Ising model on the lattice of corner-sharing octahedra, with J₁, J₂, J₂′, W and h

The infinite lattice of corner-sharing octahedra consists of the integer points (x, y, z) with exactly one odd coordinate, with metric R² = x² + y² + z². Each site has a spin σ = ±1, and H = Σ J σᵢσⱼ + Σ W σᵢσⱼσₖ − Σ h σᵢ, counting each pair once, with couplings labelled by symmetry class. W acts on every image of the right triangle (−1,0,0), (1,0,0), (0,1,0) (4 per site).

class | R² | example | pairs per site
1 | 2 | (1,0,0) to (0,1,0) | 4
2 | 4 | (0,1,0) to (2,1,0), ends share 2 class-1 neighbours | 2
2′ | 4 | (−1,0,0) to (1,0,0), ends share 4 class-1 neighbours | 1

Bound the ground-state energy per site, E₀, for (J₁, J₂, J₂′, W, h) = (3, 1, −1, −1, 21), (8, 4, −1, −2, 4) and (3, −1, 1, 1, 35).

With spatial averages M = ⟨σ⟩, C = ⟨σᵢσⱼ⟩ and T = ⟨σᵢσⱼσₖ⟩, the energy per site is E = 4J₁C₁ + 2J₂C₂ + J₂′C₂′ + 4WT − hM. An inequality that holds in every state of a small cluster can be averaged over all the cluster's symmetry images. That makes it a linear constraint on these moments in any configuration, periodic or not. Below, a, b, c, … are the values on a cluster's sites, in order, and brackets give the classes of their pairs. Each step adds a constraint that the last optimum violates, and minimizes E again. The steps were picked from a wider search, with the final certificate known.

For (3, 1, −1, −1, 21), E = −21M + 12C₁ + 2C₂ − C₂′ − 4T. Term by term, E ≥ −40 at the moments (M, C₁, C₂, C₂′, T) = (1, −1, −1, 1, 1).
On the pair a (1,0,0), b (0,1,0) [in class 1], L₁ = ⟨(1−a)(1−b)⟩ = 1 − 2M + C₁ ≥ 0. It was −2 at the last optimum; now linear programming gives E ≥ −19 at (0, −1, −1, 1, 1).
On the equilateral triangle a (1,0,0), b (0,1,0), c (0,0,1) [all pairs in class 1], ⟨(a+b+c)²⟩ = 3 + 6C₁ ≥ 1, as the sum is odd, so L₂ = 1 + 3C₁ ≥ 0. It was −2; now E ≥ −18 at (1/3, −1/3, −1, 1, 1).
On (0,1,0), (2,1,0) [in class 2], L₃ = ⟨(1−a)(1−b)⟩ = 1 − 2M + C₂ ≥ 0. It was −2/3; now E ≥ −50/3 at (1/3, −1/3, −1/3, 1, 1).
On (−1,0,0), (1,0,0), (0,1,0) [ac, bc in class 1; ab in 2′; abc in T], L₄ = ⟨(1−a)(1−b)(1−c)⟩ = 1 − 3M + 2C₁ + C₂′ − T ≥ 0. It was −2/3; now E ≥ −14 at (1/3, −1/3, −1/3, 1, 1/3).
On the square a (1,0,0), b (0,1,0), c (2,1,0), d (1,2,0) [ab, ac, bd, cd in 1; ad, bc in 2], ⟨(a+b+c+d−1)²⟩ = 5 − 8M + 8C₁ + 4C₂ ≥ 1, so L₅ = 1 − 2M + 2C₁ + C₂ ≥ 0. It was −2/3; now E ≥ −27/2 at (1/2, 0, 0, 1, 1/2).
The certificate is E + 27/2 = (5/2)L₁ + (5/4)L₃ + 4L₄ + (3/4)L₅ + 5(1 − C₂′), in which no term is negative. From above, a search of periodic cells suggests σ = −1 only at (2,1,0), (2,3,0), (0,0,1), (1,2,2), (3,2,2), (0,0,3), with periods (4,0,0), (0,4,0), (0,0,4) (24-site cell). Per cell 48 of 96, 24 of 48 and 0 of 24 pairs are antiparallel, which matches the optimum, so E₀ = −27/2.
Relative to the ordering energy (a uniformly random configuration’s energy minus this one’s), 27/2, the gap went 196%, 41%, 33%, 23%, 3.7%, 0, and dropping one constraint reopens it to 19% (L₁), 19% (L₃), 15% (L₄) or 3.7% (L₅). For general couplings the multipliers are (12W + h − 4J₂)/2 on L₁, (4J₂ + h − 8J₁ − 4W)/4 on L₃, −4W on L₄, (8J₁ + 4J₂ + 4W − h)/4 on L₅ and −J₂′ − 4W on (1 − C₂′). Varying W alone, the proof holds for −17/12 ≤ W ≤ 0.

For (8, 4, −1, −2, 4), E = −4M + 32C₁ + 8C₂ − C₂′ − 8T. With L₁ to L₅, E ≥ −79/3 at (−1/3, −1/3, −1, 1, 1).
On (1,0,0), (0,1,0), (2,1,0) [ab, ac in 1; bc in 2], (a+b+c)² ≥ 1 gives L₆ = 1 + 2C₁ + C₂ ≥ 0. It was −2/3; now E ≥ −67/3 at (0, −1/3, −1/3, 1, 1).
On (−1,0,0), (1,0,0), (0,1,0) [ab in class 2′; abc in T], ⟨(1−a)(1+b)(1+c) + (1+a)(1−b)(1+c)⟩ = 2 + 2M − 2C₂′ − 2T, so L₇ = 1 + M − C₂′ − T ≥ 0. It was −1; now E ≥ −59/3 at (−1/3, −1/3, −1/3, −1/3, 1).
On the tetrahedron a (−1,0,0), b (1,0,0), c (0,1,0), d (0,0,1), add these lines, whose means follow the arrows:
  c + d → 2M
  2cd + ac + ad + bc + bd → 6C₁
  −(abc + abd) → −2T
Over 2⁴ states the least sum is −2, so L₈ = 1 + M + 3C₁ − T ≥ 0. It was −4/3; now E ≥ −16 at (0, 0, −1, 0, 1).
On a (0,−1,0), b (−1,0,0), c (1,0,0), d (0,1,0), e (0,0,1), add:
  8e + 3(a + b + c + d) → 20M
  4(ae + be + ce + de) + 2(ab + ac + bd + cd) → 24C₁
  −2(ad + bc) → −4C₂′
  −3(abc + abd + acd + bcd) − 4(ade + bce) → −20T
Over 2⁵ states the least sum is −12, so L₉ = 3 + 5M + 6C₁ − C₂′ − 5T ≥ 0. It was −2; now E ≥ −43/3 at (0, −1/3, −1/3, 1, 0).
The certificate is E + 43/3 = (1/3)L₂ + 6L₅ + 2L₆ + 3L₈ + L₉. Take σ = −1 only at (0,1,0), (1,2,0), (0,3,0), (0,0,1), (1,2,2), (0,0,3), with periods (2,0,2), (2,0,−2), (0,4,0) (12-site cell). Per cell 32 of 48, 16 of 24 and 0 of 12 pairs are antiparallel, which matches the optimum, so E₀ = −43/3.
Relative to the ordering energy, 43/3, the gap went 84%, 56%, 37%, 12%, 0, and dropping one constraint reopens it to 28% (L₅), 9.3% (L₆), 4.7% (L₈) or 12% (L₉). Dropping just L₂ costs nothing. The simpler choice of σ = −1 only where 2x + z ≡ 0 mod 4 (6-site cell) has moments (1/3, −1/3, 1/3, 1, 1/3), so the certificate's nonzero term is L₆ = 2/3, and it lies 2·(2/3) = 4/3 above the lower bound.

For (3, −1, 1, 1, 35), E = −35M + 12C₁ − 2C₂ + C₂′ + 4T. With L₁ to L₉, E ≥ −30 at (1, 1, 1, −1, −1).
On (−1,0,0), (1,0,0) [in class 2′], L₁₀ = ⟨(1−a)(1−b)⟩ = 1 − 2M + C₂′ ≥ 0. It was −2; now E ≥ −28 at (1, 1, 1, 1, −1).
On the sites of L₇, ⟨(1−a)(1+b)(1−c) + (1+a)(1−b)(1−c)⟩ = 2 − 2M − 2C₂′ + 2T, so L₁₁ = 1 − M − C₂′ + T ≥ 0. It was −2; now E ≥ −22 at (1/3, −1/3, 1, −1/3, −1).
On the square a (0,−1,0), b (−1,0,0), c (1,0,0), d (0,1,0) [ab, ac, bd, cd in 1; ad, bc in 2′], ⟨(a+b+c+d−1)²⟩ = 5 − 8M + 8C₁ + 4C₂′ ≥ 1, so L₁₂ = 1 − 2M + 2C₁ + C₂′ ≥ 0. It was −2/3; now E ≥ −43/2 at (1/2, 0, 1, 0, −1/2).
On a (0,−1,0), b (−1,0,0), c (1,0,0), d (0,1,0), e (0,0,1) [ab, ac, ae, bd, be, cd, ce, de in 1; ad, bc in 2′], ⟨(a+b+c+d+e−2)²⟩ = 9 − 20M + 16C₁ + 4C₂′ ≥ 1, so L₁₃ = 2 − 5M + 4C₁ + C₂′ ≥ 0. It was −1/2; now E ≥ −106/5 at (3/5, 1/5, 1, 1/5, −1/5).
On the regular octahedron a (0,0,−1), b (0,−1,0), c (−1,0,0), d (1,0,0), e (0,1,0), f (0,0,1) [ab, ac, ad, ae, bc, bd, bf, ce, cf, de, df, ef in 1; af, be, cd in 2′], ⟨(a+b+c+d+e+f−3)²⟩ = 15 − 36M + 24C₁ + 6C₂′ ≥ 1, so L₁₄ = 7 − 18M + 12C₁ + 3C₂′ ≥ 0. It was −4/5; now E ≥ −21 at (2/3, 1/3, 1, 1/3, 0).
The certificate is E + 21 = 9L₁ + (17/4)L₁₀ + 4L₁₁ + (1/4)L₁₄ + 2(1 − C₂). Take σ = −1 only where z ≡ 1 mod 4 (6-site cell). Per cell 8 of 24, 0 of 12 and 2 of 6 pairs are antiparallel, which matches the optimum, so E₀ = −21.
Relative to the ordering energy, 21, the gap went 43%, 33%, 4.8%, 2.4%, 0.95%, 0, and dropping one constraint reopens it to 27% (L₁₀), 33% (L₁₁) or 0.95% (L₁₄). Dropping just L₁ costs nothing. As C₁ = 1/3 − L₁ − (1/2)L₁₀ + (1/6)L₁₄, any configuration within ε of E₀ has 1/3 − (2/17)ε ≤ C₁ ≤ 1/3 + (2/3)ε.

The searches whose results were kept took 1 s.